Testing a local energy checked on a grid for a quadratic-plus-quartic potential on the line

(a) A particle on the line has H = −d²/dx² + V with V = x⁴/2 + 4x² (ħ²/2m = 1). E₀ is its lowest energy. The ground state has no node, so work among even states. By symmetry all formulas are written for x > 0. Let C be the least value of Hξ/ξ at x = 1/2, 1 and 2, where ξ > 0 has −ξ′/ξ = x² + x/2. Prove or refute the claim E₀ ≥ C.
(b) As in (a), with V = x⁴ + 4x².
(c) As in (a), with V = 2x⁴ + 4x² and −ξ′/ξ = x² + x.

Bounds are rounded outwards (lower ones down, upper ones up), and in the proof C is rounded towards E₀. Gaps and percentages come from the rounded numbers as printed.

(a) The local energy is x⁴/2 + 4x² + (2x + 1/2) − (x⁴ + x³ + x²/4) = −x⁴/2 − x³ + 15x²/4 + 2x + 1/2, with the values
  x = 1/2: −1/32 − 1/8 + 15/16 + 1 + 1/2 = 73/32
  x = 1: −1/2 − 1 + 15/4 + 2 + 1/2 = 19/4
  x = 2: −8 − 8 + 15 + 4 + 1/2 = 7/2
so C = 73/32 > 2.281. But as x → 0 it tends to 1/2, which is lower, so Barta's inequality with ξ does not give C.

The state ψ = e^(−ax²/2) has ⟨xⁿ⁺²⟩/⟨xⁿ⟩ = (n + 1)/(2a), and kinetic energy a/2. So ⟨H⟩ = a/2 + 3/(8a²) + 2/a, which has a minimum near a = 2.17, and a = 2 gives E₀ ≤ 1 + 3/32 + 1 = 67/32 < 2.094. That is less than C, so the claim is false.

A valid lower bound. For real W(x), integrating ‖ψ′ + Wψ‖² by parts gives H = A†A + U, with A = d/dx + W and U = V + W′ − W² (W(0) = 0 leaves no boundary term). As A†A ≥ 0, E₀ ≥ inf U, and a number lies under U if the difference can be written with no negative term. With W = bx² + ax, U = (1/2 − b²)x⁴ − 2abx³ + (4 − a²)x² + 2bx + a, and inf U is largest near a = 2.06 and b = 0.0813. For W = x²/16 + 33x/16,
  W′ = x/8 + 33/16 and W² = x⁴/256 + 33x³/128 + 1089x²/256
  U = 127x⁴/256 − 33x³/128 − 65x²/256 + x/8 + 33/16
  U − 787/384 = (x − 2/3)²(127x²/256 + 155x/384 + 41/2304) + (53/1152)(x − 1/3)² ≥ 0
so E₀ ≥ 787/384 > 2.049.

So 2.049 ≤ E₀ ≤ 2.094, a gap of 2.2% of the zero-point energy. Numerically (uncertified) E₀ ≈ 2.0854. On the same scale the lower bound misses it by 1.7%, and the upper by 0.41%. C ≈ 2.2813 lies above the numerical E₀ by 9.4% of that scale.

(b) The local energy is x⁴ + 4x² + (2x + 1/2) − (x⁴ + x³ + x²/4) = −x³ + 15x²/4 + 2x + 1/2, with the values
  x = 1/2: −1/8 + 15/16 + 1 + 1/2 = 37/16
  x = 1: −1 + 15/4 + 2 + 1/2 = 21/4
  x = 2: −8 + 15 + 4 + 1/2 = 23/2
so C = 37/16 > 2.312. But at x = 6 it is −216 + 135 + 12 + 1/2 = −137/2, which is lower, so Barta's inequality with ξ does not give C.

The state ψ = e^(−ax²/2) has ⟨xⁿ⁺²⟩/⟨xⁿ⟩ = (n + 1)/(2a), and kinetic energy a/2. So ⟨H⟩ = a/2 + 3/(4a²) + 2/a, which has a minimum near a = 2.30, and a = 5/2 gives E₀ ≤ 5/4 + 3/25 + 4/5 = 217/100 = 2.17. That is less than C, so the claim is false.

A valid lower bound. With W = bx² + ax, U = (1 − b²)x⁴ − 2abx³ + (4 − a²)x² + 2bx + a, and inf U is largest near a = 2.11 and b = 0.152. For W = 7x²/50 + 53x/25,
  W′ = 7x/25 + 53/25 and W² = 49x⁴/2500 + 371x³/625 + 2809x²/625
  U = 2451x⁴/2500 − 371x³/625 − 309x²/625 + 7x/25 + 53/25
  U − 21/10 = x(x − 2/3)²(2451x/2500 + 446/625) + (8/375)(x − 7/8)² + x/5625 + 11/3000 ≥ 0
so E₀ ≥ 21/10 = 2.1.

So 2.100 ≤ E₀ ≤ 2.170, a gap of 3.2% of the zero-point energy. Numerically (uncertified) E₀ ≈ 2.1588. On the same scale the lower bound misses it by 2.7%, and the upper by 0.52%. C = 2.3125 lies above the numerical E₀ by 7.1% of that scale.

(c) The local energy is 2x⁴ + 4x² + (2x + 1) − (x⁴ + 2x³ + x²) = x⁴ − 2x³ + 3x² + 2x + 1, with the values
  x = 1/2: 1/16 − 1/4 + 3/4 + 1 + 1 = 41/16
  x = 1: 1 − 2 + 3 + 2 + 1 = 5
  x = 2: 16 − 16 + 12 + 4 + 1 = 17
so C = 41/16 > 2.562. But as x → 0 it tends to 1, which is lower, so Barta's inequality with ξ does not give C.

The state ψ = e^(−ax²/2) has ⟨xⁿ⁺²⟩/⟨xⁿ⟩ = (n + 1)/(2a), and kinetic energy a/2. So ⟨H⟩ = a/2 + 3/(2a²) + 2/a, which has a minimum near a = 2.53, and a = 5/2 gives E₀ ≤ 5/4 + 6/25 + 4/5 = 229/100 = 2.29. That is less than C, so the claim is false.

A valid lower bound. With W = bx² + ax, U = (2 − b²)x⁴ − 2abx³ + (4 − a²)x² + 2bx + a, and inf U is largest near a = 2.21 and b = 0.272. For W = 3x²/10 + 11x/5,
  W′ = 3x/5 + 11/5 and W² = 9x⁴/100 + 33x³/25 + 121x²/25
  U = 191x⁴/100 − 33x³/25 − 21x²/25 + 3x/5 + 11/5
  U − 11/5 = 191x⁴/100 − 33x³/25 − 21x²/25 + 3x/5 = x(x − 2/3)²(191x/100 + 232/195) + (12/325)x(x − 25/18)² ≥ 0
so E₀ ≥ 11/5 = 2.2.

So 2.200 ≤ E₀ ≤ 2.290, a gap of 3.9% of the zero-point energy. Numerically (uncertified) E₀ ≈ 2.2838. On the same scale the lower bound misses it by 3.7%, and the upper by 0.27%. C = 2.5625 lies above the numerical E₀ by 12% of that scale.